Ground-state bootstrap of a Kerr oscillator with two-photon driving

A bosonic mode a has, with no cut-off on the number of quanta,
  H = a†²a² − 6a†a − 3(a†² + a²) − 0.25(a†²a + a†a²).
Bound its lowest eigenvalue E₀ on both sides.

Bounds, including derived ones, are rounded outwards (lower ones down, upper ones up). Widths and growth factors come from the printed numbers, and keep two significant digits.

Means are taken in a ground state, averaged over complex conjugation, so they are real. The equation of motion is
  [a, H] = 2a†a² − 0.5a†a − 0.25a² − 6a† − 6a
For y(m, n) = ⟨a†ᵐaⁿ⟩, stationarity is the recursion
  2(m − n) y(m + 1, n + 1) − 0.25(m − 2n) y(m + 1, n) − 0.25(2m − n) y(m, n + 1) + 6n y(m + 1, n − 1) + (m − n)(m + n − 7) y(m, n) − 6m y(m − 1, n + 1) + 0.25n(n − 1) y(m, n − 1) − 0.25m(m − 1) y(m − 1, n) + 3n(n − 1) y(m, n − 2) − 3m(m − 1) y(m − 2, n) = 0
Some of its first cases, as ⟨[O, H]⟩ = 0, are
  O = a: 2⟨a†a²⟩ − 0.25⟨a²⟩ − 0.5⟨a†a⟩ − 12⟨a⟩ = 0
  O = a²: 4⟨a†a³⟩ − 0.5⟨a³⟩ − ⟨a†a²⟩ − 10⟨a²⟩ − 12⟨a†a⟩ − 0.5⟨a⟩ − 6 = 0
  O = a†a²: 2⟨a†²a³⟩ − 0.75⟨a†²a²⟩ + 6⟨a³⟩ − 16⟨a†a²⟩ − 0.5⟨a†a⟩ − 6⟨a⟩ = 0
  O = a³: 6⟨a†a⁴⟩ − 0.75⟨a⁴⟩ − 1.5⟨a†a³⟩ − 12⟨a³⟩ − 18⟨a†a²⟩ − 1.5⟨a²⟩ − 18⟨a⟩ = 0
No operator lowers the ground energy, so ⟨O†[H, O]⟩ ≥ 0:
  O = a: −2⟨a†²a²⟩ + 0.75⟨a†a²⟩ + 6⟨a²⟩ + 6⟨a†a⟩ ≥ 0
  O = a†: 2⟨a†²a²⟩ − 0.75⟨a†a²⟩ − 6⟨a²⟩ − 2⟨a†a⟩ − ⟨a⟩ − 6 ≥ 0
  O = a†a: 0.25⟨a†a²⟩ + 12⟨a²⟩ ≥ 0
  O = a²: −4⟨a†³a³⟩ + 1.5⟨a†²a³⟩ + 12⟨a†a³⟩ + 10⟨a†²a²⟩ + 0.5⟨a†a²⟩ + 6⟨a²⟩ ≥ 0
  O = a†²: 4⟨a†³a³⟩ − 1.5⟨a†²a³⟩ − 12⟨a†a³⟩ + 14⟨a†²a²⟩ − 7.5⟨a†a²⟩ − 30⟨a²⟩ − 16⟨a†a⟩ − 6⟨a⟩ − 20 ≥ 0

For a short certificate, H equals −45 + v†Gv, where the positive pivots of G's Gaussian elimination show that it is a sum of squares:
  v = (a², a†a, a, a†, 1), G = [0.0901, 0, −0.0342, 0, −0.5385; 0, 0.9099, 1.3922, −1.608, −5.95; −0.0342, 1.3922, 2.1471, −2.4615, −8.905; 0, −1.608, −2.4615, 2.843, 10.513; −0.5385, −5.95, −8.905, 10.513, 42.157], pivots ≈ 0.090, 0.91, 0.0040, 9.6×10⁻⁴, 0.0088
So E₀ ≥ −45.

By themselves, squares O†O with O above degree 2 add nothing, since their leading terms can't cancel. They count in the rows that impose both ⟨O†O⟩ ≥ 0 and ⟨O†[H, O]⟩ ≥ 0. The table has the least and greatest ⟨H⟩ that the constraints allow, for all O up to a degree, from exactly checked semidefinite duals. The width between them is relative to 0.640, the best upper bound's gain over the best coherent state, whose energy is about −44.260.

constraints | free moments | lower | upper | width | seconds
squares only | 8 | −44.9070 | none | — | 0.02
both, degree 2 | 7 | −44.9057 | −12.773 | 50 | 0.03
both, degree 3 | 10 | −44.90048820 | −29.516 | 24 | 0.07
both, degree 4 | 13 | −44.900487466 | −29.931 | 23 | 0.1
both, degree 5 | 16 | −44.900487465 | −29.932 | 23 | 0.2
both, degree 6 | 19 | −44.900487465 | −44.90048684 | 9.8×10⁻⁷ | 0.6

A trial state with 70 oscillator states gives E₀ ≤ −44.900487464. With constraints left out at degree 5, and a looser tolerance that alone can cost up to 7×10⁻⁹, each bound's distance from the opposite end of the best interval, [−44.900487465, −44.900487464], grows by the factor in brackets:

restriction | lower | upper
O above degree 2 only annihilates | −44.900500 (×13000) | −29.911 (×1.0)
O above degree 2 has at most one creation operator | −44.900487467 (×3.0) | −29.931 (×1.0)
⟨O†[H, O]⟩ ≥ 0 only to degree 4, stationarity kept | −44.900487467 (×3.0) | −29.931 (×1.0)
⟨O†O⟩ only to degree 4 | −44.900487467 (×3.0) | −29.931 (×1.0)

With ⟨H⟩ at most the trial state's energy, the constraints bound other means, beside uncertified values.

mean of | certified at degree 5 | an optimum with squares only
a†a | [7.15373, 7.15374] | 7.15
a†²a² | [48.87122, 48.87123] | 48.79
a† + a | [5.33413, 5.33414] | 5.30
a†² + a² | [13.84046, 13.84047] | 13.84

The best coherent state, rounded to a = 2.6, gives E₀ ≤ −44.210. The ratio ⟨a†²a²⟩/⟨a†a⟩² is in [0.9549, 0.9550], so the number distribution is narrower than Poisson's. The variance of a + a† is in [0.6948, 0.6951], below the vacuum's 1.